Which orbitals need the T2′ condition

Example 1: nitrosomethane with its N–O bond stretched to 1.95 Å, in STO-3G

Nitrosomethane (CH₃NO, SMILES CN=O), with its N–O bond stretched from 1.21 to 1.95 Å. Its nuclei are fixed at these points, in Å:
C −0.006 −1.286 0
N −0.641 0.006 0
O 0.525 1.569 0
H4 −0.381 −1.817 −0.876
H5 −0.381 −1.817 0.876
H6 1.086 −1.244 0
We keep 18 electrons in 15 localized RHF/STO-3G orbitals, and freeze 6 core electrons. Filled in Hartree–Fock: 1 = σ(C–N), 2 = σ(C–H4), 3 = σ(C–H5), 4 = σ(C–H6), 5 = s(N), 6 = p(N), 7 = s(O), 8 = p(O), 9 = pz(O). Empty: 10 = σ*(C–N), 11 = σ*(C–H4), 12 = σ*(C–H5), 13 = σ*(C–H6), 14 = pz(N), 15 = p′(O).

H is the Hamiltonian in these orbitals, defined by its integrals rounded to doubles, and E₀ is its lowest singlet energy, in this finite basis and not the continuum. Energies are in millihartree, measured from the Hartree–Fock energy, rounded to −166.43351 hartree. Hartree–Fock means the solution that our iterations reach, which need not be the lowest. Bounds are proved, rounding errors included, and other numbers are only computed. The bounds are rounded outwards, and the windows between them come from the printed numbers, as do percentages. A solve can stop short of its optimum, usually by under 0.1 millihartree, so two solves of the same program can differ slightly.

A lower bound L comes from a semidefinite program that writes H − L as a sum of squares, plus terms that vanish at this electron number and spin. The P, Q and G conditions supply the squares O†O in which O is a sum of terms a_p a_q (P), of terms a†_p a†_q (Q), or of terms a†_p a_q and a constant (G). The T2′ condition supplies (C + u)†(C + u) + (C + v)(C + v)†, whose three-body parts cancel. Here C is a sum of cubic terms a†_p a_q a_r, and u and v are sums of single annihilators. We use the doublet part of T2′, in which C has spin ½ and is a sum of terms E_pq a_r, where E_pq = a†_p↑ a_q↑ + a†_p↓ a_q↓. The dual program minimizes the energy over one- and two-electron density matrices that give the vanishing terms a zero mean and no allowed square a negative one. No real state need have these relaxed density matrices. A square's mean is a quadratic form in its coefficients, so each condition says that this form's matrix has no negative eigenvalue. To write it, we normal-order the terms with respect to Hartree–Fock, and count distinct products of spin-orbital operators as orthonormal.

An upper bound comes from a trial state, for which we try two or more choices of orbitals and starting point, suggested by a rough solve with T2′, and keep the most promising. Apart from the bound, we compute the state's second-order perturbation correction, from a random sample of its terms if there are too many to sum.

A selected-CI trial state of about 1 million determinants in natural orbitals gives E₀ ≤ −331.7, and second-order perturbation theory would lower its energy by less than 0.01. P, Q and G give E₀ ≥ −386.4, so the window between the bounds is 54.7 wide.

The whole T2′ matrix has rows for 15³ = 3375 index triples pqr. It gives E₀ ≥ −335.0, a window of 3.3. To see which orbitals it needs, we now allow only the triples with all three indices in a set A, and let u and v range over all orbitals. Each round tries adding each group of orbitals to A, and also loosening the rule so that a triple needs one index fewer in A, and keeps the change that gains most per new triple. We stop once we have 94% of the whole matrix's gain or 70% of its triples, or when only one group is left. A group's change in occupation is the sum of |occupation − Hartree–Fock occupation| over its orbitals.
group | orbitals | change in occupation in the trial state | in the relaxed density matrices of P, Q and G
σ(C–N) | 1, 10 | 0.064 | 0.091
C–H bonds | 2–4, 11–13 | 0.169 | 0.238
s(N) | 5 | 0.022 | 0.040
p(N) | 6 | 0.671 | 0.648
s(O) | 7 | 0.006 | 0.007
p(O) | 8 | 0.001 | 0.210
pz(O) | 9 | 0.943 | 0.745
pz(N) | 14 | 0.928 | 0.939
p′(O) | 15 | 0.714 | 0.709

Before trying a change, we find the lowest and the fifth-lowest eigenvalue of the enlarged T2′ matrix at the present relaxed density matrices, in thousandths. A negative eigenvalue is a violation, and any above −0.05 is shown as 0. We also find the excess pair energy: how much lower the relaxed density matrices put the mean of H's double excitations ij → ab, from occupied to empty orbitals, than the trial state does. It counts the excitations whose four indices would contain an allowed triple for the first time. We leave it out where it is negligible for every change, and altogether if the relaxed one-electron density matrix, with either none or all of the triples, is far from the trial state's.

We start with pz(O) and pz(N), where the trial state changes the occupations most. That allows 2³ = 8 triples and gives E₀ ≥ −386.4, a window of 54.7.

Round 1, with A = {9, 14}.
change | new triples | lowest eigenvalue | fifth | excess pair energy
σ(C–N) | 56 | −5.9 | −0.9 | 5.8
C–H bonds | 504 | −11.8 | −9.7 | 21.7
s(N) | 19 | 0 | 0 | 2.3
p(N) | 19 | −2.6 | 0 | −0.1
s(O) | 19 | 0 | 0 | 0.1
p(O) | 19 | 0 | 0 | 0.0
p′(O) | 19 | 0 | 0 | 2.4
looser rule | 156 | −25.0 | −0.1 | 3.5
Gains (here and below, from the unrounded bounds), largest first: C–H bonds 7.7, σ(C–N) 0.28, looser rule 0.23, s(N) 0.00, p(N) 0.00, s(O) 0.00, p(O) 0.00, p′(O) 0.00.
We add C–H bonds, which allows 8³ = 512 triples and gives E₀ ≥ −378.8, a window of 47.1.

Round 2, with A = {2–4, 9, 11–14}.
change | new triples | lowest eigenvalue | fifth | excess pair energy
σ(C–N) | 488 | −16.1 | −11.7 | 10.3
s(N) | 217 | −2.8 | −2.0 | 3.6
p(N) | 217 | −12.5 | −4.6 | 0.3
s(O) | 217 | −0.6 | −0.3 | 0.1
p(O) | 217 | −2.7 | −1.2 | 0.0
p′(O) | 217 | −9.4 | −4.1 | 3.4
looser rule | 1344 | −32.9 | −15.6 | 9.8
Gains, largest first: looser rule 16.9, σ(C–N) 15.7, p(N) 2.5, s(N) 1.1, p′(O) 1.1, s(O) 0.20, p(O) 0.20.
We add σ(C–N), which allows 10³ = 1000 triples and gives E₀ ≥ −363.1, a window of 31.4.

Round 3, with A = {1–4, 9–14}.
change | new triples | lowest eigenvalue | fifth | excess pair energy
s(N) | 331 | −6.6 | −4.3 | 4.2
p(N) | 331 | −14.6 | −4.7 | 1.5
s(O) | 331 | −0.6 | −0.4 | 0.1
p(O) | 331 | −4.2 | −2.6 | 0.0
p′(O) | 331 | −12.9 | −4.4 | 4.1
looser rule | 1500 | −32.3 | −12.5 | 6.2
Gains, largest first: looser rule 13.6, p(N) 5.9, s(N) 5.6, p′(O) 3.4, p(O) 0.77, s(O) 0.59.
We add p(N), which allows 11³ = 1331 triples and gives E₀ ≥ −357.2, a window of 25.5.

Round 4, with A = {1–4, 6, 9–14}.
change | new triples | lowest eigenvalue | fifth | excess pair energy
s(N) | 397 | −7.8 | −5.0 | 3.9
s(O) | 397 | −0.6 | −0.3 | 0.2
p(O) | 397 | −35.4 | −7.3 | 0.3
p′(O) | 397 | −46.4 | −23.4 | 3.7
looser rule | 1452 | −42.0 | −19.2 | 5.4
Gains, largest first: looser rule 15.2, p′(O) 8.5, s(N) 8.1, p(O) 2.7, s(O) 0.45.
We add p′(O), which allows 12³ = 1728 triples and gives E₀ ≥ −348.6, a window of 16.9.

Round 5, with A = {1–4, 6, 9–15}.
change | new triples | lowest eigenvalue | fifth | excess pair energy
s(N) | 469 | −10.7 | −5.4 | 2.3
s(O) | 469 | −1.7 | −0.6 | 0.6
p(O) | 469 | −24.0 | −13.5 | 1.2
looser rule | 1296 | −27.1 | −14.9 | 4.0
Gains, largest first: looser rule 11.3, s(N) 9.6, p(O) 3.8, s(O) 1.0.
We add s(N), which allows 13³ = 2197 triples and gives E₀ ≥ −339.0, a window of 7.3.

Round 6, with A = {1–6, 9–15}.
change | new triples | lowest eigenvalue | fifth | excess pair energy
s(O) | 547 | −2.3 | −0.9 | 0.3
p(O) | 547 | −22.0 | −11.4 | 1.1
looser rule | 1014 | −18.2 | −9.4 | 1.3
Gains, largest first: looser rule 3.5, p(O) 2.5, s(O) 1.9.
We add p(O), which allows 14³ = 2744 triples and gives E₀ ≥ −336.6, a window of 4.9.

So 81% of the triples gain 49.8 of the possible 51.4, or 97%.

Example 2: glycolonitrile with its C2–H7 bond stretched to 1.80 Å, in STO-3G

The definitions and methods carry over from above, with every symbol now referring to this example.

Glycolonitrile (C₂H₃NO, SMILES OCC#N, with its heavy atoms numbered from the left), with its C2–H7 bond stretched from 1.10 to 1.80 Å. Its nuclei are fixed at these points, in Å:
O 0.083 −0.464 −1.492
C2 −0.056 0.577 −0.555
C3 −0.011 0.111 0.819
N −0.002 −0.3 1.885
H5 −0.57 −1.151 −1.316
H6 −1 1.129 −0.699
H7 1.32 1.703 −0.839
We keep 22 electrons in 19 localized RHF/STO-3G orbitals, and freeze 8 core electrons. Filled in Hartree–Fock: 1 = sp(O), 2 = p(O), 3 = σ(O–C2), 4 = σ(O–H5), 5 = σ(C2–C3), 6 = σ(C2–H6), 7 = σ(C2–H7), 8 = σ(C3–N), 9 = π(C3–N), 10 = π′(C3–N), 11 = sp(N). Empty: 12 = σ*(O–C2), 13 = σ*(O–H5), 14 = σ*(C2–C3), 15 = σ*(C2–H6), 16 = σ*(C2–H7), 17 = σ*(C3–N), 18 = π*(C3–N), 19 = π*′(C3–N).

Energies are in millihartree, measured from the Hartree–Fock energy, rounded to −203.92465 hartree.

A selected-CI trial state of about 2 million determinants in localized orbitals gives E₀ ≤ −317.3, and second-order perturbation theory would lower its energy by 0.31. P, Q and G give E₀ ≥ −395.5, so the window between the bounds is 78.2 wide.

The whole T2′ matrix has rows for 19³ = 6859 index triples pqr. It gives E₀ ≥ −321.2, a window of 3.9. To see which orbitals it needs, we now allow only the triples with at least two indices in a set A, and let u and v range over all orbitals. Each round tries adding each group of orbitals to A, and keeps the change that gains most.
group | orbitals | change in occupation in the trial state | in the relaxed density matrices of P, Q and G
sp(O) | 1 | 0.011 | 0.022
p(O) | 2 | 0.006 | 0.019
σ(O–C2) | 3, 12 | 0.063 | 0.089
σ(O–H5) | 4, 13 | 0.053 | 0.069
σ(C2–C3) | 5, 14 | 0.048 | 0.081
σ(C2–H6) | 6, 15 | 0.050 | 0.073
σ(C2–H7) | 7, 16 | 0.373 | 0.424
σ(C3–N) | 8, 17 | 0.034 | 0.044
π(C3–N) | 9, 18 | 0.153 | 0.191
π′(C3–N) | 10, 19 | 0.153 | 0.194
sp(N) | 11 | 0.013 | 0.027

Round 1, with A empty.
change | new triples | lowest eigenvalue | fifth | excess pair energy
sp(O) | 55 | 0 | 0 | 1.7
p(O) | 55 | 0 | 0 | 1.4
σ(O–C2) | 212 | −4.4 | −2.8 | 12.0
σ(O–H5) | 212 | −4.4 | −2.3 | 5.5
σ(C2–C3) | 212 | −5.9 | −3.9 | 17.0
σ(C2–H6) | 212 | −5.1 | −3.6 | 8.4
σ(C2–H7) | 212 | −5.6 | −2.3 | 7.6
σ(C3–N) | 212 | −2.2 | −1.0 | 7.5
π(C3–N) | 212 | −4.4 | −2.6 | 14.7
π′(C3–N) | 212 | −4.7 | −2.6 | 14.9
sp(N) | 55 | 0 | 0 | 2.9
Gains (here and below, from the unrounded bounds), largest first: σ(C2–H6) 1.4, σ(C2–C3) 1.1, π′(C3–N) 0.79, π(C3–N) 0.77, σ(O–C2) 0.62, σ(O–H5) 0.44, σ(C3–N) 0.40, σ(C2–H7) 0.35, sp(O) 0.00, p(O) 0.00, sp(N) 0.00.
We add σ(C2–H6), which allows 2³ + 3·2²·17 = 212 triples and gives E₀ ≥ −394.1, a window of 76.8.

Round 2, with A = {6, 15}.
change | new triples | lowest eigenvalue | fifth | excess pair energy
sp(O) | 247 | −1.6 | −1.1 | 2.3
p(O) | 247 | −3.5 | −2.4 | 3.3
σ(O–C2) | 572 | −10.2 | −8.4 | 17.3
σ(O–H5) | 572 | −5.7 | −3.9 | 6.2
σ(C2–C3) | 572 | −10.0 | −8.7 | 22.3
σ(C2–H7) | 572 | −10.7 | −8.6 | 12.7
σ(C3–N) | 572 | −3.1 | −2.1 | 8.1
π(C3–N) | 572 | −7.1 | −4.8 | 16.0
π′(C3–N) | 572 | −8.9 | −6.4 | 17.1
sp(N) | 247 | −1.7 | −0.8 | 3.2
Gains, largest first: σ(C2–C3) 6.9, σ(O–C2) 6.5, σ(C2–H7) 5.7, π′(C3–N) 3.4, π(C3–N) 2.5, σ(O–H5) 1.7, σ(C3–N) 1.1, p(O) 1.0, sp(O) 0.40, sp(N) 0.15.
We add σ(C2–C3), which allows 4³ + 3·4²·15 = 784 triples and gives E₀ ≥ −387.2, a window of 69.9.

Round 3, with A = {5, 6, 14, 15}.
change | new triples | lowest eigenvalue | fifth | excess pair energy
sp(O) | 391 | −2.3 | −1.5 | 2.9
p(O) | 391 | −4.3 | −3.2 | 4.9
σ(O–C2) | 836 | −10.0 | −7.7 | 12.6
σ(O–H5) | 836 | −7.3 | −5.6 | 6.6
σ(C2–H7) | 836 | −14.9 | −10.2 | 7.7
σ(C3–N) | 836 | −8.1 | −5.1 | 10.9
π(C3–N) | 836 | −10.5 | −7.9 | 14.3
π′(C3–N) | 836 | −10.8 | −8.3 | 14.3
sp(N) | 391 | −5.9 | −3.1 | 4.8
Gains, largest first: σ(C2–H7) 10.3, σ(O–C2) 9.9, π′(C3–N) 7.5, π(C3–N) 7.2, σ(C3–N) 6.3, σ(O–H5) 3.3, p(O) 2.3, sp(N) 1.8, sp(O) 1.1.
We add σ(C2–H7), which allows 6³ + 3·6²·13 = 1620 triples and gives E₀ ≥ −376.9, a window of 59.6.

Round 4, with A = {5–7, 14–16}.
change | new triples | lowest eigenvalue | fifth | excess pair energy
sp(O) | 487 | −3.0 | −2.1 | 3.4
p(O) | 487 | −4.4 | −3.2 | 4.2
σ(O–C2) | 1004 | −11.9 | −8.7 | 10.7
σ(O–H5) | 1004 | −10.9 | −8.0 | 6.9
σ(C3–N) | 1004 | −7.9 | −5.3 | 10.5
π(C3–N) | 1004 | −13.2 | −10.2 | 13.7
π′(C3–N) | 1004 | −12.7 | −10.1 | 13.1
sp(N) | 487 | −6.5 | −3.3 | 4.9
Gains, largest first: σ(O–C2) 12.8, π′(C3–N) 10.9, π(C3–N) 10.6, σ(C3–N) 7.9, σ(O–H5) 6.7, p(O) 3.1, sp(N) 2.4, sp(O) 2.3.
We add σ(O–C2), which allows 8³ + 3·8²·11 = 2624 triples and gives E₀ ≥ −364.1, a window of 46.8.

Round 5, with A = {3, 5–7, 12, 14–16}.
change | new triples | lowest eigenvalue | fifth | excess pair energy
sp(O) | 535 | −2.5 | −1.8 | 1.9
p(O) | 535 | −3.0 | −2.1 | 1.5
σ(O–H5) | 1076 | −9.5 | −6.7 | 4.5
σ(C3–N) | 1076 | −7.4 | −5.0 | 10.2
π(C3–N) | 1076 | −11.9 | −8.9 | 12.4
π′(C3–N) | 1076 | −12.0 | −8.9 | 12.0
sp(N) | 535 | −6.5 | −3.4 | 5.0
Gains, largest first: π(C3–N) 11.8, π′(C3–N) 11.6, σ(O–H5) 9.0, σ(C3–N) 8.8, sp(N) 3.0, sp(O) 2.9, p(O) 2.3.
We add π(C3–N), which allows 10³ + 3·10²·9 = 3700 triples and gives E₀ ≥ −352.4, a window of 35.1.

Round 6, with A = {3, 5–7, 9, 12, 14–16, 18}.
change | new triples | lowest eigenvalue | fifth | excess pair energy
sp(O) | 535 | −2.3 | −1.5 | 1.5
p(O) | 535 | −2.8 | −1.9 | 1.2
σ(O–H5) | 1052 | −8.8 | −5.8 | 3.9
σ(C3–N) | 1052 | −6.9 | −4.2 | 5.9
π′(C3–N) | 1052 | −10.8 | −6.3 | 7.1
sp(N) | 535 | −5.6 | −4.3 | 2.5
Gains, largest first: π′(C3–N) 11.9, σ(O–H5) 8.9, σ(C3–N) 6.4, sp(N) 3.5, sp(O) 2.7, p(O) 2.0.
We add π′(C3–N), which allows 12³ + 3·12²·7 = 4752 triples and gives E₀ ≥ −340.5, a window of 23.2.

Round 7, with A = {3, 5–7, 9, 10, 12, 14–16, 18, 19}.
change | new triples | lowest eigenvalue | fifth | excess pair energy
sp(O) | 487 | −2.0 | −1.3 | 1.4
p(O) | 487 | −2.3 | −1.5 | 1.0
σ(O–H5) | 932 | −6.3 | −4.2 | 3.4
σ(C3–N) | 932 | −4.8 | −3.3 | 2.9
sp(N) | 487 | −2.7 | −1.7 | 0.6
Gains, largest first: σ(O–H5) 8.4, σ(C3–N) 8.2, sp(N) 3.1, sp(O) 2.4, p(O) 1.7.
We add σ(O–H5), which allows 14³ + 3·14²·5 = 5684 triples and gives E₀ ≥ −332.1, a window of 14.8.

So 83% of the triples gain 63.4 of the possible 74.3, or 85%.

Example 3: the molecule C₃H₇NO (SMILES C=CONC), in STO-3G

The definitions and methods carry over from above, with every symbol now referring to this example.

The molecule C₃H₇NO (SMILES C=CONC, with its heavy atoms numbered from the left). Its nuclei are fixed at these points, in Å:
C1 −0.111 −0.815 −1.696
C2 0.234 0.395 −1.295
O 0.045 0.952 −0.069
N −0.602 0.086 0.874
C5 0.378 −0.488 1.775
H6 −0.619 −1.498 −1.039
H7 0.097 −1.138 −2.697
H8 0.74 1.116 −1.922
H9 −1.228 0.707 1.384
H10 0.977 0.261 2.306
H11 −0.161 −1.098 2.497
H12 1.044 −1.126 1.195
We keep 30 electrons in 27 localized RHF/STO-3G orbitals, and freeze 10 core electrons. Filled in Hartree–Fock: 1 = σ(C1–C2), 2 = π(C1–C2), 3 = σ(C1–H6), 4 = σ(C1–H7), 5 = σ(C2–O), 6 = σ(C2–H8), 7 = sp(O), 8 = p(O), 9 = σ(O–N), 10 = sp(N), 11 = σ(N–C5), 12 = σ(N–H9), 13 = σ(C5–H10), 14 = σ(C5–H11), 15 = σ(C5–H12). Empty: 16 = σ*(C1–C2), 17 = π*(C1–C2), 18 = σ*(C1–H6), 19 = σ*(C1–H7), 20 = σ*(C2–O), 21 = σ*(C2–H8), 22 = σ*(O–N), 23 = σ*(N–C5), 24 = σ*(N–H9), 25 = σ*(C5–H10), 26 = σ*(C5–H11), 27 = σ*(C5–H12).

Energies are in millihartree, measured from the Hartree–Fock energy, rounded to −243.78558 hartree.

A selected-CI trial state of about 1 million determinants in localized orbitals gives E₀ ≤ −327.9, and second-order perturbation theory would lower its energy by 1.7. P, Q and G give E₀ ≥ −442.1, so the window between the bounds is 114.2 wide.

The whole T2′ matrix has rows for 27³ = 19683 index triples pqr. It gives E₀ ≥ −333.1, a window of 5.2. To see which orbitals it needs, we now allow only the triples with at least two indices in a set A, and let u and v range over all orbitals. Each round tries adding each group of orbitals to A, and keeps the change that gains most.
group | orbitals | change in occupation in the trial state | in the relaxed density matrices of P, Q and G
σ(C1–C2) | 1, 16 | 0.038 | 0.058
π(C1–C2) | 2, 17 | 0.207 | 0.266
C1–H bonds | 3, 4, 18, 19 | 0.085 | 0.120
σ(C2–O) | 5, 20 | 0.054 | 0.076
σ(C2–H8) | 6, 21 | 0.043 | 0.063
sp(O) | 7 | 0.009 | 0.017
p(O) | 8 | 0.018 | 0.041
σ(O–N) | 9, 22 | 0.090 | 0.122
sp(N) | 10 | 0.010 | 0.031
σ(N–C5) | 11, 23 | 0.051 | 0.074
σ(N–H9) | 12, 24 | 0.046 | 0.063
C5–H bonds | 13–15, 25–27 | 0.132 | 0.185

We start with π(C1–C2), where the trial state changes the occupations most. That allows 2³ + 3·2²·25 = 308 triples and gives E₀ ≥ −440.8, a window of 112.9.

Round 1, with A = {2, 17}.
change | new triples | lowest eigenvalue | fifth | excess pair energy
σ(C1–C2) | 860 | −7.1 | −6.5 | 10.9
C1–H bonds | 2176 | −16.5 | −12.7 | 15.3
σ(C2–O) | 860 | −7.5 | −5.4 | 12.3
σ(C2–H8) | 860 | −8.6 | −6.9 | 7.8
sp(O) | 367 | −1.3 | −0.5 | 2.3
p(O) | 367 | −7.6 | −6.3 | 8.5
σ(O–N) | 860 | −7.2 | −4.8 | 13.7
sp(N) | 367 | −2.6 | −1.4 | 2.9
σ(N–C5) | 860 | −5.5 | −4.2 | 11.7
σ(N–H9) | 860 | −6.3 | −4.1 | 6.6
C5–H bonds | 3852 | −20.9 | −16.7 | 24.5
Gains (here and below, from the unrounded bounds), largest first: C5–H bonds 18.0, C1–H bonds 17.2, σ(C1–C2) 6.6, σ(C2–H8) 6.5, σ(C2–O) 4.4, p(O) 2.6, σ(N–C5) 1.6, σ(O–N) 1.4, σ(N–H9) 1.3, sp(O) 0.23, sp(N) 0.12.
We add C5–H bonds, which allows 8³ + 3·8²·19 = 4160 triples and gives E₀ ≥ −422.7, a window of 94.8.

Round 2, with A = {2, 13–15, 17, 25–27}.
change | new triples | lowest eigenvalue | fifth | excess pair energy
σ(C1–C2) | 1940 | −7.6 | −6.5 | 11.0
C1–H bonds | 4048 | −17.3 | −13.7 | 15.4
σ(C2–O) | 1940 | −8.1 | −6.0 | 12.6
σ(C2–H8) | 1940 | −9.3 | −7.4 | 7.9
sp(O) | 943 | −1.5 | −0.9 | 2.5
p(O) | 943 | −7.8 | −6.2 | 8.4
σ(O–N) | 1940 | −9.1 | −6.8 | 15.2
sp(N) | 943 | −4.2 | −3.1 | 5.0
σ(N–C5) | 1940 | −9.0 | −5.8 | 9.6
σ(N–H9) | 1940 | −11.1 | −6.3 | 7.9
Gains, largest first: C1–H bonds 17.9, σ(N–C5) 8.4, σ(C1–C2) 7.0, σ(C2–H8) 7.0, σ(C2–O) 5.5, σ(O–N) 5.4, σ(N–H9) 4.9, p(O) 3.5, sp(N) 2.4, sp(O) 0.60.
We add C1–H bonds, which allows 12³ + 3·12²·15 = 8208 triples and gives E₀ ≥ −404.8, a window of 76.9.

Round 3, with A = {2–4, 13–15, 17–19, 25–27}.
change | new triples | lowest eigenvalue | fifth | excess pair energy
σ(C1–C2) | 2180 | −8.6 | −6.7 | 8.9
σ(C2–O) | 2180 | −8.9 | −6.4 | 13.5
σ(C2–H8) | 2180 | −10.6 | −7.2 | 8.5
sp(O) | 1087 | −2.1 | −1.2 | 2.7
p(O) | 1087 | −6.9 | −5.2 | 7.2
σ(O–N) | 2180 | −9.9 | −7.0 | 15.2
sp(N) | 1087 | −4.1 | −3.2 | 5.1
σ(N–C5) | 2180 | −9.0 | −5.6 | 9.5
σ(N–H9) | 2180 | −12.4 | −6.2 | 7.9
Gains, largest first: σ(C1–C2) 10.2, σ(C2–H8) 9.5, σ(N–C5) 8.8, σ(C2–O) 8.4, σ(O–N) 6.9, σ(N–H9) 5.4, p(O) 4.1, sp(N) 2.8, sp(O) 1.2.
We add σ(C1–C2), which allows 14³ + 3·14²·13 = 10388 triples and gives E₀ ≥ −394.6, a window of 66.7.

Round 4, with A = {1–4, 13–19, 25–27}.
change | new triples | lowest eigenvalue | fifth | excess pair energy
σ(C2–O) | 2156 | −9.4 | −6.4 | 12.9
σ(C2–H8) | 2156 | −10.3 | −7.6 | 7.8
sp(O) | 1087 | −1.9 | −1.3 | 3.0
p(O) | 1087 | −6.5 | −4.3 | 6.5
σ(O–N) | 2156 | −9.7 | −7.2 | 15.6
sp(N) | 1087 | −4.0 | −3.0 | 5.1
σ(N–C5) | 2156 | −8.7 | −5.5 | 9.4
σ(N–H9) | 2156 | −11.4 | −6.2 | 7.9
Gains, largest first: σ(C2–H8) 11.6, σ(C2–O) 11.3, σ(N–C5) 9.0, σ(O–N) 8.4, σ(N–H9) 5.6, p(O) 4.5, sp(N) 3.0, sp(O) 1.7.
We add σ(C2–H8), which allows 16³ + 3·16²·11 = 12544 triples and gives E₀ ≥ −383.1, a window of 55.2.

Round 5, with A = {1–4, 6, 13–19, 21, 25–27}.
change | new triples | lowest eigenvalue | fifth | excess pair energy
σ(C2–O) | 2036 | −7.9 | −5.3 | 9.5
sp(O) | 1039 | −1.6 | −1.1 | 3.0
p(O) | 1039 | −4.7 | −3.4 | 5.3
σ(O–N) | 2036 | −9.4 | −7.1 | 15.2
sp(N) | 1039 | −3.9 | −2.9 | 5.0
σ(N–C5) | 2036 | −8.5 | −5.4 | 9.3
σ(N–H9) | 2036 | −11.0 | −6.2 | 7.9
Gains, largest first: σ(C2–O) 10.9, σ(O–N) 10.1, σ(N–C5) 9.3, σ(N–H9) 6.0, p(O) 4.5, sp(N) 3.3, sp(O) 2.2.
We add σ(C2–O), which allows 18³ + 3·18²·9 = 14580 triples and gives E₀ ≥ −372.1, a window of 44.2.

So 74% of the triples gain 70.0 of the possible 109.0, or 64%.

Example 4: glycolonitrile, in the valence orbitals of 6-31G

The definitions and methods carry over from above, with every symbol now referring to this example.

Glycolonitrile (C₂H₃NO, SMILES OCC#N, with its heavy atoms numbered from the left). Its nuclei are fixed at these points, in Å:
O 0.101 −0.449 −1.495
C2 −0.038 0.592 −0.559
C3 0.007 0.126 0.816
N 0.016 −0.286 1.882
H5 −0.552 −1.136 −1.32
H6 −0.983 1.143 −0.702
H7 0.799 1.277 −0.731
We keep 22 electrons in 19 localized RHF/6-31G valence orbitals, freeze 8 core electrons and leave out everything beyond the span of the intrinsic atomic orbitals (built on a minimal ANO-RCC basis). Filled in Hartree–Fock: 1 = sp(O), 2 = p(O), 3 = σ(O–C2), 4 = σ(O–H5), 5 = σ(C2–C3), 6 = σ(C2–H6), 7 = σ(C2–H7), 8 = σ(C3–N), 9 = π(C3–N), 10 = π′(C3–N), 11 = sp(N). Empty: 12 = σ*(O–C2), 13 = σ*(O–H5), 14 = σ*(C2–C3), 15 = σ*(C2–H6), 16 = σ*(C2–H7), 17 = σ*(C3–N), 18 = π*(C3–N), 19 = π*′(C3–N).

Energies are in millihartree, measured from the Hartree–Fock energy, rounded to −206.66847 hartree.

A selected-CI trial state of about 500,000 determinants in localized orbitals gives E₀ ≤ −251.9, and second-order perturbation theory would lower its energy by 0.48. P, Q and G give E₀ ≥ −315.8, so the window between the bounds is 63.9 wide.

The whole T2′ matrix has rows for 19³ = 6859 index triples pqr. It gives E₀ ≥ −254.8, a window of 2.9. To see which orbitals it needs, we now allow only the triples with at least one index in a set A, and let u and v range over all orbitals. Each round tries adding each group of orbitals to A, and keeps the change that gains most per new triple.
group | orbitals | change in occupation in the trial state | in the relaxed density matrices of P, Q and G
sp(O) | 1 | 0.006 | 0.012
p(O) | 2 | 0.004 | 0.011
σ(O–C2) | 3, 12 | 0.057 | 0.078
σ(O–H5) | 4, 13 | 0.046 | 0.056
σ(C2–C3) | 5, 14 | 0.046 | 0.073
σ(C2–H6) | 6, 15 | 0.049 | 0.067
σ(C2–H7) | 7, 16 | 0.048 | 0.067
σ(C3–N) | 8, 17 | 0.034 | 0.042
π(C3–N) | 9, 18 | 0.137 | 0.173
π′(C3–N) | 10, 19 | 0.135 | 0.166
sp(N) | 11 | 0.010 | 0.021

Round 1, with A empty.
change | new triples | lowest eigenvalue | fifth | excess pair energy
sp(O) | 1027 | −2.2 | −1.6 | 3.5
p(O) | 1027 | −3.2 | −2.0 | 3.8
σ(O–C2) | 1946 | −17.3 | −12.1 | 21.8
σ(O–H5) | 1946 | −20.7 | −7.3 | 6.9
σ(C2–C3) | 1946 | −20.8 | −13.0 | 29.2
σ(C2–H6) | 1946 | −19.8 | −12.3 | 18.6
σ(C2–H7) | 1946 | −20.9 | −12.3 | 18.5
σ(C3–N) | 1946 | −11.3 | −6.2 | 12.2
π(C3–N) | 1946 | −21.5 | −12.1 | 17.7
π′(C3–N) | 1946 | −24.2 | −12.7 | 17.7
sp(N) | 1027 | −8.4 | −4.5 | 5.6
Gains (here and below, from the unrounded bounds), largest first: σ(C2–C3) 18.3, σ(O–C2) 12.7, σ(C2–H6) 12.4, σ(C2–H7) 12.3, π′(C3–N) 12.3, π(C3–N) 12.1, σ(C3–N) 11.6, σ(O–H5) 6.0, sp(N) 2.9, sp(O) 1.0, p(O) 0.93.
We add σ(C2–C3), which allows 19³ − 17³ = 1946 triples and gives E₀ ≥ −297.5, a window of 45.6.

Round 2, with A = {5, 14}.
change | new triples | lowest eigenvalue | fifth | excess pair energy
sp(O) | 817 | −2.6 | −1.8 | 2.4
p(O) | 817 | −3.5 | −2.2 | 2.4
σ(O–C2) | 1538 | −15.7 | −8.7 | 10.6
σ(O–H5) | 1538 | −19.9 | −6.5 | 5.5
σ(C2–H6) | 1538 | −16.1 | −8.7 | 7.7
σ(C2–H7) | 1538 | −17.0 | −8.8 | 7.7
σ(C3–N) | 1538 | −11.6 | −4.8 | 7.3
π(C3–N) | 1538 | −18.1 | −7.3 | 10.3
π′(C3–N) | 1538 | −20.8 | −7.6 | 10.2
sp(N) | 817 | −10.1 | −5.3 | 3.6
Gains, largest first: σ(O–C2) 15.0, σ(C2–H6) 12.8, σ(C2–H7) 12.5, σ(C3–N) 11.3, π(C3–N) 10.1, π′(C3–N) 10.0, σ(O–H5) 5.9, sp(N) 4.3, sp(O) 2.5, p(O) 2.4.
We add σ(O–C2), which allows 19³ − 15³ = 3484 triples and gives E₀ ≥ −282.5, a window of 30.6.

Round 3, with A = {3, 5, 12, 14}.
change | new triples | lowest eigenvalue | fifth | excess pair energy
sp(O) | 631 | −1.5 | −0.9 | 0.7
p(O) | 631 | −1.6 | −0.8 | 0.9
σ(O–H5) | 1178 | −12.5 | −2.8 | 2.0
σ(C2–H6) | 1178 | −11.3 | −4.9 | 3.8
σ(C2–H7) | 1178 | −12.3 | −5.0 | 3.6
σ(C3–N) | 1178 | −9.1 | −4.3 | 6.6
π(C3–N) | 1178 | −17.9 | −6.4 | 8.6
π′(C3–N) | 1178 | −18.2 | −6.6 | 9.0
sp(N) | 631 | −8.4 | −4.3 | 3.3
Gains, largest first: σ(C3–N) 10.2, π(C3–N) 9.3, π′(C3–N) 9.3, σ(C2–H6) 7.5, σ(C2–H7) 7.5, sp(N) 4.2, σ(O–H5) 3.8, sp(O) 1.6, p(O) 1.3.
We add σ(C3–N), which allows 19³ − 13³ = 4662 triples and gives E₀ ≥ −272.3, a window of 20.4.

Round 4, with A = {3, 5, 8, 12, 14, 17}.
change | new triples | lowest eigenvalue | fifth | excess pair energy
sp(O) | 469 | −1.2 | −0.8 | 0.7
p(O) | 469 | −1.4 | −0.7 | 0.8
σ(O–H5) | 866 | −9.3 | −2.5 | 1.9
σ(C2–H6) | 866 | −10.0 | −4.4 | 3.3
σ(C2–H7) | 866 | −10.6 | −4.4 | 3.2
π(C3–N) | 866 | −8.7 | −3.7 | 5.7
π′(C3–N) | 866 | −9.2 | −3.8 | 5.8
sp(N) | 469 | −6.6 | −2.9 | 1.1
Gains, largest first: σ(C2–H6) 6.6, σ(C2–H7) 6.6, π(C3–N) 4.9, π′(C3–N) 4.9, σ(O–H5) 3.4, sp(N) 2.6, sp(O) 1.5, p(O) 1.1.
We add σ(C2–H6), which allows 19³ − 11³ = 5528 triples and gives E₀ ≥ −265.7, a window of 13.8.

So 81% of the triples gain 50.1 of the possible 61.0, or 82%.

Example 5: formyl cyanide with its O–C2 bond stretched to 1.40 Å, in the valence orbitals of 6-31G

The definitions and methods carry over from above, with every symbol now referring to this example.

Formyl cyanide (C₂HNO, SMILES O=CC#N, with its heavy atoms numbered from the left), with its O–C2 bond stretched from 1.20 to 1.40 Å. Its nuclei are fixed at these points, in Å:
O −0.477 −1.684 0
C2 0.439 −0.625 0
C3 0.096 0.781 0
N −0.133 1.902 0
H 1.538 −0.774 0
We keep 20 electrons in 17 localized RHF/6-31G valence orbitals, freeze 8 core electrons and leave out everything beyond the span of the intrinsic atomic orbitals (built on a minimal ANO-RCC basis). Filled in Hartree–Fock: 1 = s(O), 2 = p(O), 3 = σ(O–C2), 4 = πz(O–C2), 5 = σ(C2–C3), 6 = σ(C2–H), 7 = σ(C3–N), 8 = πz(C3–N), 9 = π(C3–N), 10 = sp(N). Empty: 11 = σ*(O–C2), 12 = πz*(O–C2), 13 = σ*(C2–C3), 14 = σ*(C2–H), 15 = σ*(C3–N), 16 = πz*(C3–N), 17 = π*(C3–N).

Energies are in millihartree, measured from the Hartree–Fock energy, rounded to −205.44081 hartree.

A selected-CI trial state of about 1 million determinants in localized orbitals gives E₀ ≤ −293.2, and second-order perturbation theory would lower its energy by 0.12. P, Q and G give E₀ ≥ −366.3, so the window between the bounds is 73.1 wide.

The whole T2′ matrix has rows for 17³ = 4913 index triples pqr. It gives E₀ ≥ −297.1, a window of 3.9. To see which orbitals it needs, we now allow only the triples with at least two indices in a set A, and let u and v range over all orbitals. Each round tries adding each group of orbitals to A, and also loosening the rule so that a triple needs one index fewer in A, and keeps the change that gains most per new triple.
group | orbitals | change in occupation in the trial state | in the relaxed density matrices of P, Q and G
s(O) | 1 | 0.007 | 0.010
p(O) | 2 | 0.007 | 0.029
σ(O–C2) | 3, 11 | 0.085 | 0.105
πz(O–C2) | 4, 12 | 0.286 | 0.369
σ(C2–C3) | 5, 13 | 0.050 | 0.081
σ(C2–H) | 6, 14 | 0.052 | 0.076
σ(C3–N) | 7, 15 | 0.035 | 0.044
πz(C3–N) | 8, 16 | 0.152 | 0.209
π(C3–N) | 9, 17 | 0.142 | 0.176
sp(N) | 10 | 0.012 | 0.029

We start with πz(O–C2), where the trial state changes the occupations most. That allows 2³ + 3·2²·15 = 188 triples and gives E₀ ≥ −365.9, a window of 72.7.

Round 1, with A = {4, 12}.
change | new triples | lowest eigenvalue | fifth | excess pair energy
s(O) | 217 | −1.4 | −0.5 | 0.7
p(O) | 217 | −2.7 | −0.6 | 1.1
σ(O–C2) | 500 | −9.3 | −7.4 | 9.9
σ(C2–C3) | 500 | −10.5 | −8.2 | 17.1
σ(C2–H) | 500 | −11.9 | −9.6 | 9.2
σ(C3–N) | 500 | −3.7 | −3.3 | 8.9
πz(C3–N) | 500 | −16.7 | −13.3 | 20.4
π(C3–N) | 500 | −11.0 | −8.2 | 15.6
sp(N) | 217 | −3.4 | −0.6 | 3.5
looser rule | 1350 | −23.7 | −13.9 | 7.3
Gains (here and below, from the unrounded bounds), largest first: looser rule 13.3, πz(C3–N) 9.2, σ(C2–H) 7.1, σ(C2–C3) 5.9, σ(O–C2) 4.6, π(C3–N) 3.1, σ(C3–N) 1.6, s(O) 0.37, p(O) 0.33, sp(N) 0.16.
We add πz(C3–N), which allows 4³ + 3·4²·13 = 688 triples and gives E₀ ≥ −356.7, a window of 63.5.

Round 2, with A = {4, 8, 12, 16}.
change | new triples | lowest eigenvalue | fifth | excess pair energy
s(O) | 337 | −0.9 | −0.5 | 0.5
p(O) | 337 | −3.0 | −0.6 | 0.9
σ(O–C2) | 716 | −6.6 | −5.7 | 8.2
σ(C2–C3) | 716 | −7.8 | −7.0 | 11.2
σ(C2–H) | 716 | −10.4 | −8.1 | 7.1
σ(C3–N) | 716 | −3.9 | −2.7 | 5.1
π(C3–N) | 716 | −11.2 | −7.2 | 8.8
sp(N) | 337 | −3.3 | −2.6 | 1.4
looser rule | 2028 | −21.7 | −12.6 | 0.0
Gains, largest first: looser rule 27.1, σ(C2–C3) 9.2, σ(C2–H) 8.6, π(C3–N) 8.2, σ(O–C2) 6.0, σ(C3–N) 4.3, sp(N) 1.5, p(O) 0.68, s(O) 0.47.
We loosen the rule to at least one index in A, which allows 17³ − 13³ = 2716 triples and gives E₀ ≥ −329.6, a window of 36.4.

Round 3, with A = {4, 8, 12, 16}.
change | new triples | lowest eigenvalue | fifth | excess pair energy
s(O) | 469 | −1.4 | −0.8 | 1.4
p(O) | 469 | −2.4 | −1.5 | 3.5
σ(O–C2) | 866 | −8.5 | −5.3 | 11.6
σ(C2–C3) | 866 | −11.0 | −6.7 | 14.2
σ(C2–H) | 866 | −10.9 | −7.3 | 9.8
σ(C3–N) | 866 | −4.7 | −3.2 | 6.9
π(C3–N) | 866 | −11.2 | −5.8 | 10.7
sp(N) | 469 | −3.2 | −1.8 | 2.9
Gains, largest first: σ(C2–C3) 10.6, σ(O–C2) 8.5, σ(C2–H) 8.0, π(C3–N) 6.9, σ(C3–N) 5.6, sp(N) 1.2, s(O) 0.65, p(O) 0.63.
We add σ(C2–C3), which allows 17³ − 11³ = 3582 triples and gives E₀ ≥ −319.0, a window of 25.8.

So 73% of the triples gain 47.3 of the possible 69.2, or 68%.